Lehmann's and Ritz's bounds from two functions for a linear rotor in an axial field

(a) A linear rotor has H = L² + V with V = −(1/2) cos θ + 2 cos²θ, in units of its rotational constant. E₀ < E₁ < … are its levels among functions of θ alone. Enclose E₀ and E₁ with 2 × 2 matrices.
(b) As in (a), with V = −cos θ + 2 cos²θ.

Bounds, including those on roots, are rounded outwards (lower ones down, upper ones up). Percentage gaps come from the rounded numbers as printed.

(a) Here ∇²ψ = ψ″ + ψ′ cot θ, with weight sin θ. With c = cos θ ∈ [−1, 1], V = 2c² − c/2.

Without V, level n is n(n + 1). Since
  V + 1/32 = 2c² − c/2 + 1/32 = 2(c − 1/8)² ≥ 0
min–max gives E₂ ≥ 6 − 1/32 = 191/32 > 29/5.

Put K = H − 29/5, and take χ₁ = 1 and χ₂ = c. Then Kχ₁ = 2c² − c/2 − 29/5 and Kχ₂ = 2c³ − c²/2 − 19c/5. Averaging over the normalized measure, ⟨cⁿ⁺²⟩/⟨cⁿ⟩ = (n + 1)/(n + 3) and odd moments vanish, so ⟨c²⟩ = 1/3, ⟨c⁴⟩ = 1/5 and ⟨c⁶⟩ = 1/7. Then
  A₁₁ = (χ₁, Kχ₁) = ⟨2c² − c/2 − 29/5⟩ = 2/3 − 29/5 = −77/15
  A₁₂ = (χ₁, Kχ₂) = ⟨2c³ − c²/2 − 19c/5⟩ = −1/6
  A₂₂ = (χ₂, Kχ₂) = ⟨2c⁴ − c³/2 − 19c²/5⟩ = 2/5 − 19/15 = −13/15
  B₁₁ = (Kχ₁, Kχ₁) = ⟨4c⁴ − 2c³ − 459c²/20 + 29c/5 + 841/25⟩ = 4/5 − 153/20 + 841/25 = 2679/100
  B₁₂ = (Kχ₁, Kχ₂) = ⟨4c⁵ − 2c⁴ − 379c³/20 + 24c²/5 + 551c/25⟩ = −2/5 + 8/5 = 6/5
  B₂₂ = (Kχ₂, Kχ₂) = ⟨4c⁶ − 2c⁵ − 299c⁴/20 + 19c³/5 + 361c²/25⟩ = 4/7 − 299/100 + 361/75 = 5029/2100
and the overlaps are S = [[1, 0], [0, 1/3]]. A is negative definite, with determinant 3979/900.

Write E = 29/5 − s. Ritz's det(A + sS) = 0 is 300s² − 2320s + 3979 = 0, with roots of at least 5.165 and 2.567. Lehmann's det(B + sA) = 0 is 2785300s² − 22120000s + 39510873 = 0, with roots of at most 5.229 and 2.714. The latter is Ritz's method for 1/K on the vectors Kχ, and gives lower bounds on E₀ and E₁, since K has no third negative level.

So 0.571 ≤ E₀ ≤ 0.635 and 3.086 ≤ E₁ ≤ 3.233, gaps of 2.5% and 5.7% of the numerical spacing. The uncertified numerical values are 0.5842 and 3.1806.

(b) With c = cos θ ∈ [−1, 1], V = 2c² − c.

Without V, level n is n(n + 1). Since
  V + 1/8 = 2c² − c + 1/8 = 2(c − 1/4)² ≥ 0
min–max gives E₂ ≥ 6 − 1/8 = 47/8.

Put K = H − 47/8, and take χ₁ = 1 and χ₂ = c. Then Kχ₁ = 2c² − c − 47/8 and Kχ₂ = 2c³ − c² − 31c/8. Averaging over the normalized measure, ⟨cⁿ⁺²⟩/⟨cⁿ⟩ = (n + 1)/(n + 3) and odd moments vanish, so ⟨c²⟩ = 1/3, ⟨c⁴⟩ = 1/5 and ⟨c⁶⟩ = 1/7. Then
  A₁₁ = (χ₁, Kχ₁) = ⟨2c² − c − 47/8⟩ = 2/3 − 47/8 = −125/24
  A₁₂ = (χ₁, Kχ₂) = ⟨2c³ − c² − 31c/8⟩ = −1/3
  A₂₂ = (χ₂, Kχ₂) = ⟨2c⁴ − c³ − 31c²/8⟩ = 2/5 − 31/24 = −107/120
  B₁₁ = (Kχ₁, Kχ₁) = ⟨4c⁴ − 4c³ − 45c²/2 + 47c/4 + 2209/64⟩ = 4/5 − 15/2 + 2209/64 = 8901/320
  B₁₂ = (Kχ₁, Kχ₂) = ⟨4c⁵ − 4c⁴ − 37c³/2 + 39c²/4 + 1457c/64⟩ = −4/5 + 13/4 = 49/20
  B₂₂ = (Kχ₂, Kχ₂) = ⟨4c⁶ − 4c⁵ − 29c⁴/2 + 31c³/4 + 961c²/64⟩ = 4/7 − 29/10 + 961/192 = 17987/6720
and the overlaps are S = [[1, 0], [0, 1/3]]. A is negative definite, with determinant 2611/576.

Write E = 47/8 − s. Ritz's det(A + sS) = 0 is 960s² − 7568s + 13055 = 0, with roots of at least 5.333 and 2.549. Lehmann's det(B + sA) = 0 is 29243200s² − 239402416s + 441583533 = 0, with roots of at most 5.38 and 2.807.

So 0.495 ≤ E₀ ≤ 0.542 and 3.068 ≤ E₁ ≤ 3.326, gaps of 1.7% and 9.6% of the numerical spacing. The uncertified numerical values are 0.5047 and 3.2041.